Proving the ground-state spin of a dimer of edge-sharing t₂g ions with five electrons as the crystal field varies

The cluster has six orbitals and five electrons, with model parameters in eV:
- ions A and B: orbitals xz, yz and xy at ε = 0, with xy raised by 1; U = 5, J = 0.8
Each atom has Σ εᵢnᵢ + U Σ nᵢ↑nᵢ↓, plus Kanamori's (U − 5J/2)nᵢnⱼ − 2J Sᵢ·Sⱼ + J(c†ᵢ↑c†ᵢ↓cⱼ↓cⱼ↑ + h.c.) for each pair of its orbitals. The hopping −t Σσ (c†ᵢσ cⱼσ + h.c.) has t = 0.6 for A(xy)–B(xy); t = −0.2 for A(xz)–B(yz) and A(yz)–B(xz).

Let H(λ) be this Hamiltonian with λ eV added to the levels of A(xz) and B(xz). E(S) is the finite model's lowest energy with five electrons and total spin S. Which spin is lowest at each point of 0.5 ≤ λ ≤ 2?

Lower bounds are rounded down (after a tiny safety margin that can shift even round values), intervals where the spin is proved are rounded inwards, and those that contain a crossing outwards. Percentages come from the printed intervals.

Values on a grid prove nothing in between, but each E is a minimum of functions linear in λ, and so is concave. It therefore lies above the chord through any two lower bounds, between their points, and below the straight line ⟨H(λ)⟩ of any one trial state, whose slope is that state's occupation of the raised orbitals. The lower bounds below come from verified Cholesky factorizations (the numbers of multiplets are 210 for S = 1/2 and six for S = 5/2; 0.1 s in all), and the lines from the lowest state at each point, rounded upwards.

λ | E(1/2) ≥ | line above E(1/2) | E(5/2) ≥ | line above E(5/2) | other spins ≥
0.5 | 12.0407 | 11.0427 + 1.9961λ | 11.7999 | 10.8001 + 2.0001λ | 11.9070
1.2 | 13.3470 | 12.1525 + 0.9955λ | 13.1999 | 10.8001 + 2.0001λ | 13.3040
1.5 | 13.6443 | 12.1645 + 0.9867λ | 13.7999 | 10.8001 + 2.0001λ | 13.7257
2 | 14.1322 | 12.2099 + 0.9613λ | 14.3801 | 12.3608 + 1.0098λ | 14.2240

The lines above E(1/2) from λ = 1.5 and 2 meet at λ ≈ 1.7874, at a height of 13.9281. The nearest rival chord, under the other spins, is at 14.0121 there and clears both ends too, so S = 1/2 on that whole interval. Between λ = 1.2 and 1.5, the chord under E(1/2) minus the line 10.8001 + 2.0001λ above E(5/2) goes from 0.14678 to −0.15595, which gives S = 5/2 from 1.2 up to 1.3454. Between λ = 1.5 and 1.2, the chord under E(5/2) minus the line 12.1645 + 0.9867λ above E(1/2) goes from 0.15535 to −0.14864, which gives S = 1/2 from 1.5 down to 1.347. The points were chosen one at a time, each near the middle of a long stretch that was still open. Using every interval's chords and the lines from its two ends, they decide this much:

point added | proved | share of the range left open
0.5 and 2 | S = 5/2 on (0.5, 0.73); S = 1/2 on (1.85, 2) | 75%
1.5 | S = 5/2 on (0.5, 1.08); S = 1/2 on (1.41, 2) | 22%
1.2 | S = 5/2 on (0.5, 1.3454); S = 1/2 on (1.3466, 2) | 0.080%

The sextet and the doublet cross somewhere in 1.3454 ≤ λ ≤ 1.3466. At λ = 1.2 their lines' slopes are 2.0001 and 0.9955, so raising λ favours the doublet.